Charge transfer with three strictly correlated electrons on 9 sites of a square lattice

A finite lattice model has three electrons, at most one per site. The sites are A (2,0), B (0,1), C (1,1), D (2,1), E (1,2), F (2,2), G (1,3), H (2,3), J (1,4):

      A
  B C D
    E F
    G H
    J

The gate-screened pair energy 200(1/r − 1/√(r² + 16)) is rounded to w = 151, 94, 55, 46, 30, 27, 24, 14 at squared distances r² = 1, 2, 4, 5, 8, 9, 10, 17. For 0 ≤ x ≤ 0.5 the mean occupations are ρ = A 0.1 + x, B 0.4, C 1 − x, D 0.5 − x, E 0.4, F 0.2, G 0.1 + x, H 0.2, J 0.1. A plan is a mixture of configurations (lists of occupied sites) with these means, and V(x) is the least mean repulsion of any plan.

The pair energies are
   B   C   D   E   F   G   H   J
A 46  94 151  46  55  24  27  14
B    151  55  94  46  46  30  24
C        151 151  94  55  46  27
D             94 151  46  55  24
E                151 151  94  55
F                     94 151  46
G                        151 151
H                             94

Lower bounds. For a potential u on the sites, let c be the least of repulsion minus summed u over the 84 configurations. Averaging over a plan gives V(x) ≥ c + Σ u_i ρ_i(x), a line of slope u_A + u_G − u_C − u_D. Each u below is optimal at the stated x, and a configuration that attains c is in brackets.
1. At x = 0, u = (58, 138, 291, 163, 194, 114, 50, 50, 0) has c = 291 − 543 = −252 (ACE) and Σuρ = 548.9 − 346x, so V ≥ 296.9 − 346x.
2. At x = 0.5, u = (20, 71, 128, 51, 146, 90, 76, 52, 0) has c = 186 − 237 = −51 (ABE) and Σuρ = 278.3 − 83x, so V ≥ 227.3 − 83x.
3. Lines 1 and 2 cross at x ≈ 0.26, where u = (64, 124, 223, 121, 188, 134, 76, 70, 0) has c = 186 − 376 = −190 (ABE) and Σuρ = 463.1 − 204x, so V ≥ 273.1 − 204x.
4. Lines 1 and 3 cross at x ≈ 0.17, where u = (64, 124, 251, 143, 188, 128, 70, 64, 0) has c = 291 − 503 = −212 (ACE) and Σuρ = 499.1 − 260x, so V ≥ 287.1 − 260x.
5. Lines 2 and 3 cross at x ≈ 0.38, where u = (26, 98, 171, 73, 162, 96, 76, 58, 0) has c = 186 − 286 = −100 (ABE) and Σuρ = 352.5 − 142x, so V ≥ 252.5 − 142x.
6. Lines 1 and 4 cross at x ≈ 0.11, where u = (58, 124, 263, 149, 188, 122, 58, 58, 0) has c = 291 − 509 = −218 (ACE) and Σuρ = 509.9 − 296x, so V ≥ 291.9 − 296x.
7. Lines 3 and 5 cross at x ≈ 0.33, where u = (47, 108, 191, 104, 172, 117, 76, 69, 0) has c = 186 − 327 = −141 (ABE) and Σuρ = 404.5 − 172x, so V ≥ 263.5 − 172x.
8. Lines 2 and 5 cross at x ≈ 0.43, where u = (26, 77, 150, 73, 162, 96, 76, 58, 0) has c = 186 − 265 = −79 (ABE) and Σuρ = 323.1 − 121x, so V ≥ 244.1 − 121x.
9. Lines 2 and 8 cross at x ≈ 0.44, where u = (20, 71, 138, 61, 156, 90, 76, 52, 0) has c = 186 − 247 = −61 (ABE) and Σuρ = 297.3 − 103x, so V ≥ 236.3 − 103x.

Upper bounds. At both ends, and wherever the highest line changes, a plan attains it:
x = 0: 0.3 CDE + 0.2 BCF + 0.2 BCH + 0.1 ACE + 0.1 CDG + 0.1 CDJ costs 0.3·396 + 0.2·291 + 0.2·227 + 0.1·291 + 0.1·252 + 0.1·202 = 296.9.
Lines 1 and 6, x = 5/50 = 0.1: 0.2 ACE + 0.2 BCF + 0.2 CDG + 0.1 BCH + 0.1 BDE + 0.1 CDH + 0.1 CEJ costs 0.2·291 + 0.2·291 + 0.2·252 + 0.1·227 + 0.1·243 + 0.1·252 + 0.1·233 = 262.3.
Lines 6 and 4, x = 4.8/36 = 2/15: 7/30 ACE + 7/30 CDG + 1/6 BCH + 2/15 BDE + 0.1 BCF + 0.1 CFJ + 1/30 CEH costs (7/30)·291 + (7/30)·252 + (1/6)·227 + (2/15)·243 + 0.1·291 + 0.1·167 + (1/30)·291 = 7573/30.
Lines 4 and 3, x = 14/56 = 0.25: 0.35 ACG + 0.25 BDE + 0.15 CEH + 0.1 BCF + 0.1 CFJ + 0.05 BCH costs 0.35·173 + 0.25·243 + 0.15·291 + 0.1·291 + 0.1·167 + 0.05·227 = 222.1.
Lines 3 and 7, x = 9.6/32 = 0.3: 0.3 ACG + 0.2 BDE + 0.1 ABE + 0.1 BCH + 0.1 CEH + 0.1 CFG + 0.1 CFJ costs 0.3·173 + 0.2·243 + 0.1·186 + 0.1·227 + 0.1·291 + 0.1·243 + 0.1·167 = 211.9.
Lines 7 and 5, x = 11/30: 7/30 ABE + 7/30 ACG + 1/6 CEH + 2/15 BDG + 0.1 CFG + 0.1 CFJ + 1/30 BCH costs (7/30)·186 + (7/30)·173 + (1/6)·291 + (2/15)·147 + 0.1·243 + 0.1·167 + (1/30)·227 = 6013/30.
Lines 5 and 8, x = 8.4/21 = 0.4: 0.3 ACG + 0.2 ABE + 0.1 BDG + 0.1 BEH + 0.1 CEH + 0.1 CFG + 0.1 CFJ costs 0.3·173 + 0.2·186 + 0.1·147 + 0.1·218 + 0.1·291 + 0.1·243 + 0.1·167 = 195.7.
Lines 8 and 9, x = 7.8/18 = 13/30: 1/3 ACG + 1/6 ABE + 1/6 BEH + 2/15 CFG + 1/15 BDG + 1/15 CFJ + 1/30 AEH + 1/30 CEJ costs (1/3)·173 + (1/6)·186 + (1/6)·218 + (2/15)·243 + (1/15)·147 + (1/15)·167 + (1/30)·167 + (1/30)·233 = 575/3.
Lines 9 and 2, x = 9/20 = 0.45: 0.35 ACG + 0.2 BEH + 0.15 ABE + 0.15 CFG + 0.05 AEJ + 0.05 BDG + 0.05 CFJ costs 0.35·173 + 0.2·218 + 0.15·186 + 0.15·243 + 0.05·115 + 0.05·147 + 0.05·167 = 189.95.
x = 0.5: 0.3 ACG + 0.2 BEH + 0.2 CFG + 0.1 ABE + 0.1 ABG + 0.1 AEJ costs 0.3·173 + 0.2·218 + 0.2·243 + 0.1·186 + 0.1·116 + 0.1·115 = 185.8.
Mixing neighbouring plans attains it in between, so V is exact throughout. Its greatest sag below its end-to-end chord is 19.25, and relative to that the largest gap was 72% with 2 lines, 24% with 3, 15% with 4, 5.4% with 5 or 6, 3.0% with 7 and 0.82% with 8.

At a kink two potentials are optimal, so their difference stops a combination of counts n from fluctuating:
x | slope | in every optimal plan
0.1 | −346 → −296 | 18n(C) + 11n(BD) + 7n(E) + 4n(AJ) = 29, and also n(EFGH) = 1
2/15 | −296 → −260 | 2n(G) + n(AFH) − n(D) − 2n(C) = −1
0.25 | −260 → −204 | 3n(FGH) − 11n(D) − 14n(C) = −11, and also n(CD) = 1
0.3 | −204 → −172 | 17n(GJ) + 16n(H) + n(BE) − 15n(C) = 2
11/30 | −172 → −142 | 21n(GJ) + 11n(BE) + 10n(H) + n(C) − 10n(D) = 22
0.4 | −142 → −121 | n(BC) = 1
13/30 | −121 → −103 | n(GJ) − n(CD) = 0
0.45 | −103 → −83 | n(CDE) = 1
For any bias b between −260 and −204, V(x) − bx is least at x = 0.25.